Weighted clusters for the spin-1/2 ring-exchange model on a 1/4-depleted triangular lattice, J = (1, 0.6, 1), K = 0.3

Spins 1/2 sit on an infinite triangular lattice with 1/4 of its sites removed. Its 2D cell has three sites (A1, A2, B), and B(1,0) is B shifted by (1,0) cells. Each cell's six bonds form three symmetry classes:
class 1, J₁ = 1: A1–B, A1–B(1,0), A2–B, A2–B(1,0) (making one-dimensional strands)
class 2, J₂ = 0.6: A1–A2(0,−1) (making dimers)
class 3, J₃ = 1: A1–A2 (making dimers)
H = Σ J Sᵢ·Sⱼ + K Σ R counts each bond once, with K = 0.3 and ħ = 1. Each cell has a term R on the ring A1–B–A2–B(1,0). It is the cyclic permutation of the four spins plus its inverse. Bound the ground-state energy per site, e.

Bounds are rounded outwards (lower ones down, upper ones up). Unless stated otherwise, gaps and percentages come from the printed numbers.

Let c₁, c₂, c₃ be the means of ⟨S·S⟩ over each class and r that of ⟨R⟩ over the rings. Then e = (4/3)c₁ + 0.2 c₂ + (1/3)c₃ + 0.1 r. One bond has S·S = −3/4, 1/4 at total spin 0, 1, with levels −0.75, 0.25 in classes 1 and 3; −0.45, 0.15 in class 2. R lies between −2 and 2. Term by term, e ≥ −(5/3) × 0.75 − (1/3) × 0.45 − (1/3) × 0.6 = −1.6000.

Any state bounds e from above. These repeat a unit along the given cell vectors, perhaps with commuting or disjoint gates on top, so that interval arithmetic can evaluate them on the infinite lattice.
optimized unit | repeated by | e ≤
six unentangled spins | (1,0) (0,2) | −0.3 + 10⁻⁶
two 12-site clusters | (2,2) (2,−2) | −0.4057
two 9-site clusters joined by three 4-site and two 3-site gates | (3,0) (0,2) | −0.4372

For Anderson's cluster bound, spread one cell's total couplings, 4 for c₁, 0.6 for c₂, 1 for c₃ and 0.3 for r, over the matching terms in a cluster, to make an operator W. Averaged over its symmetry copies, ⟨W⟩ = 3e in the ground state, so e ≥ λ/3 for its lowest eigenvalue λ. The weights can be tuned, and other terms added with weights that cancel over equivalent places, since neither changes that average. These are six of 50 clusters tried with tuned weights, each the best trade-off of bound and simplicity in its size range, except III, picked as a weaker contrast:
I, A1 with its four neighbours and two further sites: A1, A2(0,−1), A2, A1(0,−1), A1(0,1), B, B(1,0)
II, a triangle with its five neighbours and one further site: A1, A2, B, B(1,0), A1(−1,0), A2(−1,0), B(−1,0), A1(0,1), A2(0,−1)
III, a class-2 bond with its six neighbours and two further sites: A1, A2(0,−1), A2, A1(0,−1), A1(0,1), A2(0,−2), B, B(1,0), B(0,−1), B(1,−1)
IV, B with its four neighbours and six further sites: B, A1, A2, A1(−1,0), A2(−1,0), B(1,0), B(−1,0), A1(0,1), A2(0,−1), A1(−1,1), A2(−1,−1)
V, B with its four neighbours and eight further sites: B, A1, A2, A1(−1,0), A2(−1,0), B(1,0), B(−1,0), A1(0,1), A2(0,−1), A1(−1,1), A2(−1,−1), B(0,1), B(0,−1)
VI, a class-1 bond with its five neighbours and seven further sites: A1, B, A2, B(1,0), A1(−1,0), A2(−1,0), A2(0,−1), A2(−1,−1), B(0,−1), B(−1,0), A1(0,−1), B(1,−1), A1(0,1), A1(1,0)

The table has certified lower bounds on e, with the number of free weights in brackets. The gap is from a row's best bound to the best trial state's energy, relative to 0.4622, that state's depth below the infinite-temperature energy 0.025.
cluster | sites | bonds by class | equal weights | tuned weights | added pair terms | added four-site terms | gap | seconds
I | 7 | 4+2+2 | −0.6632 | −0.5158 (3) | −0.5136 (6) | −0.5135 (16) | 17% | <0.1
II | 9 | 8+2+2 | −0.5131 | −0.4988 (5) | −0.4932 (8) | −0.4901 (40) | 11% | 0.2
III | 10 | 8+3+2 | −0.5199 | −0.5067 (2) | −0.5066 (4) | −0.5064 (14) | 15% | 0.2
IV | 11 | 8+4+2 | −0.4992 | −0.4912 (1) | −0.4888 (3) | −0.4859 (11) | 11% | 0.2
V | 13 | 12+4+2 | −0.6405 | −0.4910 (2) | −0.4887 (5) | not run | 11% | 0.6
VI | 14 | 14+3+3 | −0.5651 | −0.4894 (19) | −0.4848 (65) | not run | 10% | 11
On VI, tuned weights close 59% of the gap from −0.5651 and added pair terms 3.6%. The 9 sites of II beat the 10 of III by 0.0163.

Number the sites of IV from 1 to 11. Each row's terms share its weight evenly.
for | terms | equal weight | mean in a ground state of that W | tuned weight
c₁ | 1–2, 1–3, 1–4, 1–5 | 2 | −0.226 | 2.5
c₁ | 2–6, 3–6, 4–7, 5–7 | 2 | −0.337 | 1.5
c₂ | 2–9, 3–8, 4–11, 5–10 | 0.6 | −0.485 | 0.6
c₃ | 2–3, 4–5 | 1 | 0.179 | 1
r | 2–1–3–6, 4–7–5–1 | 0.3 | −0.862 | 0.3
Equal weights let c₁ be −0.337 on 2–6 but −0.226 on the equivalent 1–2. Tuning gives these two terms the weights 0.38 and 0.63, and both means become −0.270 in a mixture of the tuned W's lowest states. For total Sᶻ = 1/2, 3/2, 5/2, 7/2, 9/2, W's lowest levels are −1.4736, −1.4736, −1.3256, −1.1501, −0.4447, and no other sector goes below the least of them. With these rounded weights, interval Cholesky factorization proves W ≥ −1.4737, so e ≥ −0.4913. The table's −0.4912 comes from a separate certificate, with the weights tuned to seven decimals.

That optimum still tells apart operators that the lattice makes equivalent. Added terms equalize the sets (a) and (b) in turn.
set | added terms | mean just before its turn | weight
(a) | S·S on 1–8, 1–9, 1–10, 1–11 | 0.138 | −0.36
(a) | S·S on 6–8, 6–9, 7–10, 7–11 | 0.159 | 0.36
(b) | S·S on 2–4, 3–5 | 0.087 | −0.05
(b) | S·S on 8–10, 9–11 | 0.111 | 0.05
The five earlier weights are now 2.35, 1.65, 0.6, 1, 0.3. With this rounding, W ≥ −1.4663, so e ≥ −0.4888, a gain of 0.0025. With unrounded weights, the two steps bring 91% and 9% of the gain.

The best lower bound is the table's entry for VI with added pair terms, whose certificate isn't printed. So −0.4848 ≤ e ≤ −0.4372, which is 0.1372 to 0.1848 below the unentangled state's −0.3. Diagonalizing 18 sites with periods (3,0) (0,2) gives an uncertified −0.4809.
uncertified mean | optimum of cluster VI | best trial state | difference × coefficient in e
c₁ | −0.2665 | −0.3035 | −0.0493
c₂ | −0.4789 | −0.3591 | 0.0240
c₃ | 0.1325 | 0.2061 | 0.0245
r | −0.7783 | −0.2943 | 0.0484
The last column adds up to 0.0476, which is cluster VI's gap.

Retuning cluster V, without added terms, at other values of K gives these bounds, beside its uncertified means:
K | e ≥ | c₁ | c₂ | c₃ | r
−0.3 | −0.5660 | −0.32 | −0.44 | 0.09 | 0.83
−0.1 | −0.5167 | −0.33 | −0.45 | 0.10 | 0.64
0.1 | −0.4833 | −0.34 | −0.46 | 0.14 | 0.33
0.5 | −0.5673 | −0.23 | −0.43 | 0.14 | −1.32
0.7 | −0.6614 | −0.15 | −0.31 | −0.16 | −1.48
1.1 | −0.8630 | −0.13 | −0.25 | −0.23 | −1.53
Used as a trial state at another K, the original ground state has energy e + ((1/3)r)(K − 0.3), which can't be below that row's bound. Since e ≤ −0.4372, K = 1.1 gives r ≥ (−0.8630 + 0.4372)/(4/15) ≥ −1.597 and K = −0.1 gives r ≤ (−0.5167 + 0.4372)/(−2/15) ≤ 0.597.